Error bounds on the P–S spin correlation in PS

PS has a bond of 1.90 Å, with z pointing from P to S. Ĥ is the Coulomb Hamiltonian of 11 electrons (20 more are frozen) in 8 orbitals: 7σ² 8σ² 9σ² 3π⁴ 4π¹ of Hartree–Fock (ROHF) in cc-pVTZ, and the 2 virtual combinations closest to the STO-3G space. Its rounded integrals define a finite-basis problem, not the continuum one. Energies are in mEh, with totals counted from E(ROHF) = −738.282 Eh. The spin-averaged Fock levels are 7σ −1004 (67% on S), 8σ −688 (58% on P), 9σ −458 (53% on P), 3π −433/−418, 4π −135/77 and 10σ 395 (56% on P). Percentages are uncertified weights of orbitals on atoms and, below, of vectors in excitations i → a of the ROHF determinant (only the largest are listed).

ψ is the lowest of 252 ²B₁ states (in C₂v), and A is the P–S spin correlation, the scalar product of the valence spins on the two atoms. Operators are projected on these states. Atomic orbitals are the valence STO-3G functions, projected on the active orbitals and Löwdin-orthogonalized. Enclose ⟨A⟩ in ψ from the means E, a and standard deviations σ, Δ of Ĥ, A in trial states φ: Ritz vectors in the Hartree–Fock determinant's Krylov spaces. A sharp floor under the second level may be used. Bounds are rounded outwards. Widths are taken from the printed bounds; other table entries, intermediate steps and diagnostics use unrounded values.

As an exception, ratios quoted in the text come from the printed numbers. Bounds on sin θ are rounded up, and the worst-case cos θ down.

On the ²B₁ states, verified factorizations give A₋ = −2.5 ≤ A ≤ A₊ = 0. The determinant's Δ² = 0.784² is 26% 3π² → 4π², 19% 9σ 3π → 4π 10σ and 16% 7σ 3π → 4π 10σ, and its σ² = 253² is 31% 9σ 3π → 4π 10σ, 24% 3π² → 4π² and 9.8% 7σ 3π → 4π 10σ. The second ²B₁ level (93% 3π → 4π), rounded down, is β = 100. A verified Cholesky factorization of Ĥ − β plus a rank-one term proves that only ψ lies below it (this step needs the whole matrix, and is not timed below).

Write ψ = φ cos θ + χ sin θ, with χ ⊥ φ. Any admixture of levels above β adds to the spread of φ's energy, so (Temple, Eckart) tan θ ≤ σ/(β − E), which for Krylov 2 is 106.8/(100 + 48.2): at worst, sin θ = 0.585 and cos θ = 0.8110. If B ⪰ 0 has mean b in φ, Cauchy–Schwarz gives ⟨B⟩ ≥ ⟨ψ|B|φ⟩²/b ≥ (b cos θ − Δ sin θ)²/b for a positive bracket (Weinhold). Here a = −0.812 and Δ = 0.8310. For B = A + 2.5 the bracket is 1.688×0.8110 − 0.8310×0.585 = 0.883, so ⟨A⟩ ≥ −2.5 + 0.883²/1.688 ≈ −2.04. For B = 0 − A the bracket is 0.812×0.8110 − 0.8310×0.585 = 0.172, so ⟨A⟩ ≤ 0 − 0.172²/0.812 ≈ −0.03.

The same steps for each trial state, with the milliseconds taken to find it, give:
φ | dimension | ms | E | σ | a | Δ | sin θ ≤ | lower | upper
ROHF | 1 | <0.1 | 0.0 | 253 | −0.697 | 0.784 | 0.931 | A₋ | A₊
Krylov 2 | 2 | 0.3 | −48.2 | 107 | −0.812 | 0.831 | 0.585 | −2.04 | −0.03
Krylov 4 | 4 | 0.4 | −56.8 | 37.1 | −0.856 | 0.854 | 0.231 | −1.31 | −0.47
Krylov 6 | 6 | 0.5 | −58.1 | 15.5 | −0.887 | 0.865 | 0.0979 | −1.07 | −0.71
Krylov 8 | 8 | 0.6 | −58.4 | 7.41 | −0.899 | 0.869 | 0.0468 | −0.99 | −0.81
Krylov 12 | 12 | 0.8 | −58.4 | 1.26 | −0.897 | 0.868 | 0.00795 | −0.912 | −0.883
Krylov 16 | 16 | 1 | −58.4 | 0.160 | −0.8972 | 0.868 | 0.00102 | −0.8990 | −0.8954
Krylov 24 | 24 | 1 | −58.4 | 0.00392 | −0.896990 | 0.868 | 2.48×10⁻⁵ | −0.897034 | −0.896947

The ROHF value, −0.6971806, is first excluded by Krylov 6, and Krylov 24 proves that correlation in this space lowers ⟨A⟩ by 0.199766 to 0.199854. ⟨A⟩ is negative, as Krylov 2 is the first to prove. The width at Krylov 24 is 0.043% of 0.200, the distance from ROHF's −0.697 to the uncertified true −0.897.

Diagonalization (uncertified) gives E₀ = −58.41 and ⟨A⟩ = −0.8969881, and locates the slack. For some of the trial states, the table compares the bound on sin θ that an exact E₀ would allow with the true value, and then shows what the error χ is made of and how much it changes ⟨A⟩:
φ | E − E₀ | Eckart's √((E − E₀)/(β − E₀)) | true sin θ | χ | unsigned cosine of χ and (A − a)φ | linear term, sin 2θ ⟨χ, Aφ⟩ | ⟨A⟩ − a
Krylov 2 | 10 | 0.26 | 0.13 | 47% doubles | 0.39 | −0.086 | −0.085
Krylov 4 | 1.6 | 0.11 | 0.067 | 74% singles | 0.36 | −0.042 | −0.041
Krylov 6 | 0.33 | 0.046 | 0.032 | 88% singles | 0.18 | −0.010 | −0.0096
Krylov 8 | 0.062 | 0.020 | 0.014 | 77% singles | 0.10 | 0.0024 | 0.0025
Krylov 12 | 0.0026 | 0.0041 | 0.0030 | 88% singles | 0.087 | 0.00046 | 0.00046

At Krylov 4, the bound on sin θ is 3.4 times the truth: it allows for an error only 158 above E₀, while the root-mean-square excitation is 550.

With Krylov 24's sin θ ≤ 2.48×10⁻⁵, other observables are bounded too:
observable | range | ROHF | a | Δ | lower | upper
valence population of P, the number of electrons in its atomic orbitals | [3, 8] | 4.7441 | 4.827782 | 0.823 | 4.827740 | 4.827823
electron repulsion, Σ1/r_ij over pairs of the 11 active electrons (in Eh) | [17.1, 21.21] | 18.4078 | 18.306669 | 0.501 | 18.306644 | 18.306694

Varying P–S, with new orbitals, Krylov 24 gives:
P–S | β − E | σ | sin θ ≤ | range | a | Δ | lower | upper
1.70 Å | 210 | 0.00108 | 5.15×10⁻⁶ | [−2.5, 0] | −0.853281 | 0.851 | −0.853291 | −0.853272
1.90 Å | 158 | 0.00392 | 2.48×10⁻⁵ | [−2.5, 0] | −0.896990 | 0.868 | −0.897034 | −0.896947
2.20 Å | 104 | 0.0288 | 0.000276 | [−2.5, 0] | −1.0138 | 0.908 | −1.0143 | −1.0132
2.60 Å | 62 | 0.314 | 0.00505 | [−2.5, 0] | −1.290 | 0.970 | −1.300 | −1.280
3.00 Å | 35 | 2.86 | 0.0813 | [−2.5, 0] | −1.89 | 0.886 | −2.03 | −1.73

So ⟨A⟩ falls at each step from 1.70 Å to 3.00 Å.